A sum of squares for free fermions on an infinite ladder with crossed diagonals

The c are fermion operators, and n = c†c. The number of particles is free. H is the sum of h over all shifts of the site numbers by multiples of 2. Enclose the ground-state energy per cell, e₀, for
  (a) h = 2n₁ + 2n₂ + (2c†₁c₂ + 2c†₁c₃ − c†₁c₄ − c†₂c₃ − c†₂c₄ + h.c.)
  (b) h = n₁ + n₂ − (c†₁c₂ + c†₁c₃ + c†₁c₄ + c†₂c₃ + c†₂c₄ + h.c.)

Bounds are rounded outwards (lower ones down, upper ones up). Percentages come from the rounded numbers as printed.

(a) The aim is to write the energy as a constant plus squares A†A, whose means cannot be negative. H is unchanged by complex conjugation and shifts. Average the ground state over the group that these generate, and write ≃ between operators that then have equal means. Then h ≃ 2n₁ + 2n₂ + 4c†₁c₂ + 4c†₁c₃ − 2c†₁c₄ − 2c†₂c₃ − 2c†₂c₄. Take
  A₁ = 2c₁ + 7c₂ − 8c₃ − 9c₄ − 2c₅ + c₆
    A₁†A₁ = 4n₁ + 49n₂ + 64n₃ + 81n₄ + 4n₅ + n₆ + (14c†₁c₂ − 16c†₁c₃ − 18c†₁c₄ − 4c†₁c₅ + 2c†₁c₆ − 56c†₂c₃ − 63c†₂c₄ − 14c†₂c₅ + 7c†₂c₆ + 72c†₃c₄ + 16c†₃c₅ − 8c†₃c₆ + 18c†₄c₅ − 9c†₄c₆ − 2c†₅c₆ + h.c.) ≃ 72n₁ + 131n₂ + 168c†₁c₂ − 52c†₁c₄ − 8c†₁c₅ + 4c†₁c₆ − 76c†₂c₃ − 144c†₂c₄ − 28c†₂c₅ + 14c†₂c₆
  A₂ = 4c₁ + 7c₃ + c₄ + 4c₅ − 2c₆
    A₂†A₂ = 16n₁ + 49n₃ + n₄ + 16n₅ + 4n₆ + (28c†₁c₃ + 4c†₁c₄ + 16c†₁c₅ − 8c†₁c₆ + 7c†₃c₄ + 28c†₃c₅ − 14c†₃c₆ + 4c†₄c₅ − 2c†₄c₆ − 8c†₅c₆ + h.c.) ≃ 81n₁ + 5n₂ − 2c†₁c₂ + 112c†₁c₃ − 20c†₁c₄ + 32c†₁c₅ − 16c†₁c₆ + 8c†₂c₃ − 4c†₂c₄
  A₃ = 7c†₁ − 6c†₂ − 9c†₃ + 4c†₄ + 7c†₅ − 4c†₆
    A₃†A₃ = 247 − 49n₁ − 36n₂ − 81n₃ − 16n₄ − 49n₅ − 16n₆ + (42c†₁c₂ + 63c†₁c₃ − 28c†₁c₄ − 49c†₁c₅ + 28c†₁c₆ − 54c†₂c₃ + 24c†₂c₄ + 42c†₂c₅ − 24c†₂c₆ + 36c†₃c₄ + 63c†₃c₅ − 36c†₃c₆ − 28c†₄c₅ + 16c†₄c₆ + 28c†₅c₆ + h.c.) ≃ 247 − 179n₁ − 68n₂ + 212c†₁c₂ + 252c†₁c₃ − 128c†₁c₄ − 98c†₁c₅ + 56c†₁c₆ − 164c†₂c₃ + 80c†₂c₄ + 84c†₂c₅ − 48c†₂c₆
Let W = 3A₁†A₁ + 4A₂†A₂ + A₃†A₃, and compare it with the energy term by term:
operator | coefficient in W | in 180h
c†₁c₂ | 3·168 + 4·(−2) + 212 = 708 | 720
c†₁c₃ | 4·112 + 252 = 700 | 720
c†₁c₄ | 3·(−52) + 4·(−20) − 128 = −364 | −360
c†₂c₃ | 3·(−76) + 4·8 − 164 = −360 | −360
c†₂c₄ | 3·(−144) + 4·(−4) + 80 = −368 | −360
n₁ | 3·72 + 4·81 − 179 = 361 | 360
n₂ | 3·131 + 4·5 − 68 = 345 | 360
c†₁c₅ | 3·(−8) + 4·32 − 98 = 6 | 0
c†₁c₆ | 3·4 + 4·(−16) + 56 = 4 | 0
c†₂c₅ | 3·(−28) + 84 = 0 | 0
c†₂c₆ | 3·14 − 48 = −6 | 0
1 | 247 | 0
So 180h ≃ W − 247 − n₁ + 15n₂ + 12c†₁c₂ + 20c†₁c₃ + 4c†₁c₄ − 6c†₁c₅ − 4c†₁c₆ + 8c†₂c₄ + 6c†₂c₆. As ⟨W⟩ ≥ 0 and products of n's have means in [0, 1] and the other terms in [−½, ½], e₀ ≥ (−247 − 1 − 6 − 10 − 2 − 3 − 2 − 4 − 3)/180 = −139/90 ≥ −1.5445.

For an upper bound, take the state (unnormalized; a ket lists its sites' occupations, and its own creation operators stand in the order of those sites), repeated every four sites:
  3|1000⟩ − 2|0100⟩ − 3|0010⟩ + 2|0001⟩ on sites 1, 2, 3 and 4, with ⟨c†₁c₂⟩ = ⟨c†₃c₄⟩ = −3/13, ⟨c†₁c₃⟩ = −9/26, ⟨c†₁c₄⟩ = ⟨c†₂c₃⟩ = 3/13, ⟨c†₂c₄⟩ = −2/13, ⟨n₁⟩ = ⟨n₃⟩ = 9/26, ⟨n₂⟩ = ⟨n₄⟩ = 2/13
The blocks are created one after another. Between two of them, hopping has mean 0, and densities are independent. For two cells, this gives 8·(−3/13) + 4·(−9/26) − 4·(3/13) − 2·(−2/13) = −50/13 from the hopping and 4·(9/26) + 4·(2/13) = 2 from the site terms. So per cell ⟨h⟩ = −12/13 ≤ −0.9230.

Hence −1.5445 ≤ e₀ ≤ −0.9230, a gap of 32% of the energy that the trial state gains by hopping (1.923 per cell). A ring of 12 sites gives −1.285 (uncertified).

(b) Average as before. Then h ≃ n₁ + n₂ − 2c†₁c₂ − 2c†₁c₃ − 2c†₁c₄ − 2c†₂c₃ − 2c†₂c₄. Take
  A₁ = 2c₁ + 2c₂ − 3c₃ − 3c₄ + 2c₅ + 2c₆
    A₁†A₁ = 4n₁ + 4n₂ + 9n₃ + 9n₄ + 4n₅ + 4n₆ + (4c†₁c₂ − 6c†₁c₃ − 6c†₁c₄ + 4c†₁c₅ + 4c†₁c₆ − 6c†₂c₃ − 6c†₂c₄ + 4c†₂c₅ + 4c†₂c₆ + 9c†₃c₄ − 6c†₃c₅ − 6c†₃c₆ − 6c†₄c₅ − 6c†₄c₆ + 4c†₅c₆ + h.c.) ≃ 17n₁ + 17n₂ + 34c†₁c₂ − 24c†₁c₃ − 24c†₁c₄ + 8c†₁c₅ + 8c†₁c₆ − 24c†₂c₃ − 24c†₂c₄ + 8c†₂c₅ + 8c†₂c₆
  A₂ = c₁ − c₂
    A₂†A₂ = n₁ + n₂ − (c†₁c₂ + h.c.) ≃ n₁ + n₂ − 2c†₁c₂
  A₃ = 2c†₁ + 2c†₂ + 3c†₃ + 3c†₄ + 2c†₅ + 2c†₆
    A₃†A₃ = 34 − 4n₁ − 4n₂ − 9n₃ − 9n₄ − 4n₅ − 4n₆ − (4c†₁c₂ + 6c†₁c₃ + 6c†₁c₄ + 4c†₁c₅ + 4c†₁c₆ + 6c†₂c₃ + 6c†₂c₄ + 4c†₂c₅ + 4c†₂c₆ + 9c†₃c₄ + 6c†₃c₅ + 6c†₃c₆ + 6c†₄c₅ + 6c†₄c₆ + 4c†₅c₆ + h.c.) ≃ 34 − 17n₁ − 17n₂ − 34c†₁c₂ − 24c†₁c₃ − 24c†₁c₄ − 8c†₁c₅ − 8c†₁c₆ − 24c†₂c₃ − 24c†₂c₄ − 8c†₂c₅ − 8c†₂c₆
Let W = A₁†A₁ + 24A₂†A₂ + A₃†A₃:
operator | in W | in 24h
c†₁c₂ | 34 + 24·(−2) − 34 = −48 | −48
c†₁c₃ | −24 − 24 = −48 | −48
c†₁c₄ | −24 − 24 = −48 | −48
c†₂c₃ | −24 − 24 = −48 | −48
c†₂c₄ | −24 − 24 = −48 | −48
n₁ | 17 + 24 − 17 = 24 | 24
n₂ | 17 + 24 − 17 = 24 | 24
c†₁c₅ | 8 − 8 = 0 | 0
c†₁c₆ | 8 − 8 = 0 | 0
c†₂c₅ | 8 − 8 = 0 | 0
c†₂c₆ | 8 − 8 = 0 | 0
1 | 34 | 0
So 24h ≃ W − 34. As ⟨W⟩ ≥ 0, e₀ ≥ −17/12 ≥ −1.4167.

For an upper bound, take the state, repeated every four sites:
  |1000⟩ + |0100⟩ + |0010⟩ + |0001⟩ on sites 1, 2, 3 and 4, with ⟨c†₁c₂⟩ = ⟨c†₁c₃⟩ = ⟨c†₁c₄⟩ = ⟨c†₂c₃⟩ = ⟨c†₂c₄⟩ = ⟨n₁⟩ = ⟨n₂⟩ = ⟨c†₃c₄⟩ = ⟨n₃⟩ = ⟨n₄⟩ = 1/4
For two cells, this gives −12·(1/4) = −3 from the hopping and 4·(1/4) = 1 from the site terms. So per cell ⟨h⟩ = −1.

Hence −1.4167 ≤ e₀ ≤ −1, a gap of 28% of the energy that the trial state gains by hopping (1.5 per cell). A ring of 12 sites gives −1.333.